Four pairs in 14 levels of a triaxial oscillator, with a repulsion that is offset near the Fermi level

A grain has 14 twofold levels at ε₁, …, ε₁₄ = 0, 1, 2, 3.5, 4.5, 5.5, 6.5, 8, 9, 10, 10, 11, 12, 13. With b_i† creating a pair in level i and n_i = b_i†b_i = 0 or 1, H = Σ 2ε_i n_i − Σ G_ij b_i†b_j, where G_ij = 0.3 if both i and j lie in 2…7, and −0.3 otherwise. Bound the lowest energy E of 8 electrons that are all paired (1,001 states).

Bounds are rounded outwards (lower ones down, upper ones up). Gaps come from the printed numbers.

The best single filling of four levels gives E ≤ 13 − 0.6 = 12.4. Second-order perturbation theory lowers that by 0.3²/2 + 0.3²/4 + 0.3²/5 + 0.3²/6 + … (40 terms) ≈ 0.328, to 12.072, which the bounds below show to be over E. ⟨H⟩ is linear in the positive matrix P_ij = ⟨b_i†b_j⟩ of trace 4, and a single pair's energies are ≥ 0.12, 1.62, 3.67, 6.64, …, so E ≥ 4·0.12 = 0.48. Yang's cap of 4·11/14 = 22/7 on P's eigenvalues gives E ≥ (22/7)·0.12 + (6/7)·1.62 ≥ 1.76.

Projected BCS gives E ≤ 12.0360 and diagonalization gives E ≤ 11.9728, a gain of 0.4272 on the single filling, and gaps are shares of that. Minimizing ⟨H⟩ under more and more conditions that every state obeys (⪰ 0 marks a Gram matrix) gives lower bounds:
(1) P ⪰ 0, ⟨n_i⟩ ≤ 1 and Σ⟨n_i⟩ = 4 (105 moments, 30 ms): E ≥ 7.4863, gap 1050%. This optimum has |P(1,2)| = 1.00, above √((1 − ⟨n₁⟩)(1 − ⟨n₂⟩)) = √((1 − 1.00)(1 − 1.00)), which (2) forbids.
(2) Holes, ⟨b_i b_j†⟩ ⪰ 0 (105 moments, 30 ms): E ≥ 11.9600, gap 3.0%.
(3) Positive density matrices for all 91 sets of two levels (196 moments, 0.2 s): E ≥ 11.9600, no gain to these digits.
(4) ⟨n_i n_j⟩ ⪰ 0 and Σ_j ⟨n_i n_j⟩ = 4⟨n_i⟩ (196 moments, 0.2 s): E ≥ 11.9609, gap 2.8%.
(5) The 28 matrices ⟨m b_i†b_j + (1 − m) b_j b_i†⟩ ⪰ 0, with m = n_k or 1 − n_k and i, j ≠ k (196 moments, 0.3 s): E ≥ 11.9615, gap 2.6%.
(6) Both halves of (5) separately, with Σ_(k≠i,j) ⟨n_k b_i†b_j⟩ = 3 P_ij for i ≠ j (1,288 moments, 2 s): E ≥ 11.9679, gap 1.1%.
At (5), dropping (2) gives 11.9503, (3) gives 11.9600 and (4) gives 11.9610.

Some of the moments at some of these optima (uncertified), beside the trial states':
optimum | (1) | (2) | (4) | (6) | projected BCS | diagonalization
⟨n₁⟩ | 1.00 | 0.99 | 0.99 | 0.99 | 1.00 | 1.00
⟨n₂⟩ | 1.00 | 0.99 | 0.99 | 0.99 | 0.99 | 0.99
⟨n₃⟩ | 1.00 | 0.98 | 0.98 | 0.98 | 0.98 | 0.98
⟨n₄⟩ | 0.72 | 0.92 | 0.93 | 0.93 | 0.94 | 0.93
⟨n₅⟩ | 0.16 | 0.07 | 0.06 | 0.06 | 0.05 | 0.06
⟨n₆⟩ | 0.07 | 0.02 | 0.02 | 0.02 | 0.02 | 0.02
⟨n₇⟩ | 0.04 | 0.01 | 0.01 | 0.01 | 0.01 | 0.01
⟨n₈⟩ | 0.004 | 0.003 | 0.003 | 0.003 | 0.003 | 0.003
⟨n₁₄⟩ | 0.001 | 0.0009 | 0.0009 | 0.0008 | 0.0006 | 0.0008
P(4,1) | −0.85 | −0.02 | −0.01 | −0.01 | −0.01 | −0.01
P(4,3) | 0.85 | 0.04 | 0.04 | 0.03 | 0.03 | 0.03
P(4,5) | 0.34 | 0.22 | 0.21 | 0.21 | 0.18 | 0.20
P(4,6) | 0.22 | 0.12 | 0.11 | 0.12 | 0.11 | 0.11
P(4,14) | −0.03 | −0.02 | −0.02 | −0.02 | −0.02 | −0.02
P's top eigenvalue | 4.00 | 1.12 | 1.11 | 1.11 | 1.10 | 1.10

In all, E is 11.9679 to 11.9728, with the lower bound from step (6), whose own certificate isn't printed. Other sectors are bounded by separate runs of step (6) and of the trial states. A single electron added to level 5 blocks it and brings ε = 4.5, for an energy of 16.6311 to 16.6324, while 4 pairs have 11.9679 to 11.9728 and 5 have 20.6316 to 20.6379. The first minus the mean of the other two, an odd–even difference, is 0.3257 to 0.3327, so an unpaired electron in this level costs energy.